Lehmann's bounds on two ¹A₁ levels of LiH₆⁷⁺ (centred octahedron, R = 1 bohr)

Two electrons move in the continuum around fixed nuclei: Li and H(2) are the poles of a regular octahedron and H(3), H(4), H(5) and H(6) go round its equator, all at a distance R from H(1) at its centre, where R = 1. In atomic units Ĥ = h₁ + h₂ + 1/r₁₂, with h = −∇²/2 − 1/r_H(1) − 3/r_Li − 1/r_H(2) − 1/r_H(3) − 1/r_H(4) − 1/r_H(5) − 1/r_H(6). Energies omit the nuclear repulsion, 5·1/1 + 3/1 + 8·1/1.4142 + 4·3/1.4142 + 2·1/2 + 3/2 ≈ 24.642. The point group is C4v, with H(1) at (0, 0, −0.22), Li at (0, 0, 0.78), H(2) at (0, 0, −1.22) and H(3) at (1.00, 0, −0.22) and the others placed by symmetry. In the sector ¹A₁ (totally symmetric), the levels are E₀ ≤ E₁ ≤ …, with each multiplet counted once. Enclose the lowest few together.

Energy bounds are rounded outwards (lower ones and ρ down, upper ones up), and certified gaps are rounded up. The height above E₀ and its percentage come from the printed bounds.

The states of h below −3.26 are counted by the eigenvalues above 1 of its Birman–Schwinger kernel. Expanding that in 1428 Sturmians, with a bound on the rest, shows that eigenvalue number 12 is at most 0.95, so there are only 11: 5×a₁ + 2×e + b₁ + b₂. Gaussian orbitals |i⟩ approximate those, and 2×e + 4×a₁ + b₁ + b₂ more, marked °, allow for correlation. Bounds on their residuals prove h ≥ Σ eᵢ|i⟩⟨i| − 3.26(1 − P), where P projects on all 21. These are the main ones used below, with their radius about the centre of charge, their mean inverse distance from each kind of centre (which shows where they sit) and their e:

orbital | √⟨r²⟩ | ⟨1/r_H(1)⟩ | ⟨1/r_Li⟩ | ⟨1/r_H(2)⟩ | ⟨1/r_H(3)⟩ | e
1a₁ | 0.849 | 1.24 | 2.70 | 0.57 | 0.78 | −9.063
2a₁ | 0.962 | 1.57 | 1.32 | 0.98 | 0.92 | −6.879
3a₁ | 1.41 | 0.97 | 0.83 | 1.41 | 0.72 | −4.536
4a₁ | 1.6 | 0.95 | 0.83 | 0.55 | 0.70 | −4.319
5a₁ | 2.0 | 0.73 | 0.82 | 0.52 | 0.54 | −3.407
6a₁° | 1.2 | 1.02 | 1.50 | 1.00 | 0.82 | −2.505

Without repulsion a configuration has its bare energy, the sum of its e. A state with an electron outside P is only known to lie above −9.063 − 3.26 = −12.323, a ceiling on every bound from these orbitals. Bazley's projection restores part of the repulsion: by Cauchy–Schwarz, 1/r₁₂ is at least the operator that is (Q r₁₂ Q)⁻¹ on a set Q of configurations and 0 elsewhere, so that replacement lowers every level.

Alone in Q, a configuration is lifted by 1/⟨r₁₂⟩, which is less than its true ⟨1/r₁₂⟩, while the others stay at their bare energies. The lowest few are:

sector | configuration | bare | ⟨r₁₂⟩ | bare + 1/⟨r₁₂⟩ | ⟨1/r₁₂⟩
¹A₁ | (1a₁)² | −9.063 − 9.063 = −18.126 | 0.8053 | −16.88 | 1.70
¹A₁ | 1a₁ 2a₁ | −9.063 − 6.879 = −15.942 | 1.106 | −15.04 | 1.30
¹A₁ | (2a₁)² | −6.879 − 6.879 = −13.758 | 1.224 | −12.94 | 1.09
¹A₁ | 1a₁ 3a₁ | −9.063 − 4.536 = −13.599 | 1.700 | −13.01 | 0.838
¹A₁ | 1a₁ 4a₁ | −9.063 − 4.319 = −13.382 | 1.560 | −12.74 | 0.859
¹A₁ | 1a₁ 5a₁ | −9.063 − 3.407 = −12.470 | 1.842 | −11.93 | 0.747
¹A₁ | 1a₁ 6a₁° | −9.063 − 2.505 = −11.568 | 1.307 | −10.80 | 1.24

That projection supplies a ρ ≤ Eₙ. Take the lowest n Ritz functions ψ of K correlated Gaussians, with upper bounds λ and residuals r = (Ĥ − λ)ψ. If their matrix of (Ĥ − x)(Ĥ − ρ) has k negative eigenvalues, then at least k levels lie between x and ρ, so Eₙ₋ₖ > x. That is Lehmann's bound. Even with half its kinetic energy, h is certified to stay above −15.4. So with T the electrons' kinetic energy and any s > 0, Ĥ + c ≥ (T + s)/2 for c = 30.8 + s/2. Dividing the product by Ĥ + c gives a weighted bound, in which (ρ + c)μ takes the place of ‖r‖² when x is near λ, for a certified μ ≥ 2⟨r|(T + s)⁻¹|r⟩. For comparison, "one by one" estimates the gap from applying that to single functions from the top down, each taking as its ρ the better of the result for the level above and Bazley's bound on it.

¹A₁ has 9·10/2 (a₁⊗a₁) + 4·5/2 (e⊗e) + 2·3/2 (b₁⊗b₁) + 2·3/2 (b₂⊗b₂) = 61 configurations. With Q made from the lowest orbitals:

orbitals | size of Q | E₀ ≥ | E₁ ≥ | E₂ ≥
1 | 1 | −16.885 | −15.942 | −13.758
2 | 3 | −16.835 | −14.953 | −13.599
4 | 4 | −16.826 | −14.946 | −13.599
5 | 7 | −16.820 | −14.901 | −13.382
7 | 12 | −16.796 | −14.893 | −12.984
11 | 20 | −16.779 | −14.873 | −12.977
16 | 44 | −16.745 | −14.826 | −12.929
21 | 61 | −16.695 | −14.788 | −12.917

Take n = 2, ρ = −12.917, s = 10 and c = 35.8. In brackets is each Ritz value's gap to its weighted lower bound, with both rounded outwards:

K | λ₀ | λ₁ | seconds
4 | −16.388 (2.883) | −14.431 (4.053) | 0.4
8 | −16.533 (0.751) | −14.587 (1.969) | 0.9
16 | −16.578 (0.255) | −14.659 (0.645) | 2.6
32 | −16.596 (0.050) | −14.683 (0.162) | 5.2
64 | −16.5990 (0.0089) | −14.688 (0.028) | 21
128 | −16.5995 (0.0015) | −14.6895 (0.0038) | 82

At K = 128, the certified gaps compare with the estimates from the matrix's diagonal alone:

level | ‖r‖²/(ρ − λ) | unweighted gap | μ(ρ + c)/(ρ − λ) | weighted gap | one by one
E₀ | 1.22/3.6825 ≈ 0.33 | 0.34 | 0.000213·22.883/3.6825 ≈ 0.0013 | 0.0015 | 0.0024
E₁ | 1.31/1.7725 ≈ 0.74 | 0.74 | 0.000291·22.883/1.7725 ≈ 0.0038 | 0.0038 | 0.0038

level | leading configurations (uncertified) | best enclosure | height above E₀
E₀ | (1a₁)² 94% | [−16.6010, −16.5995] | —
E₁ | 1a₁ 2a₁ 92% | [−14.6933, −14.6895] | [1.9062, 1.9115] (±0.14%)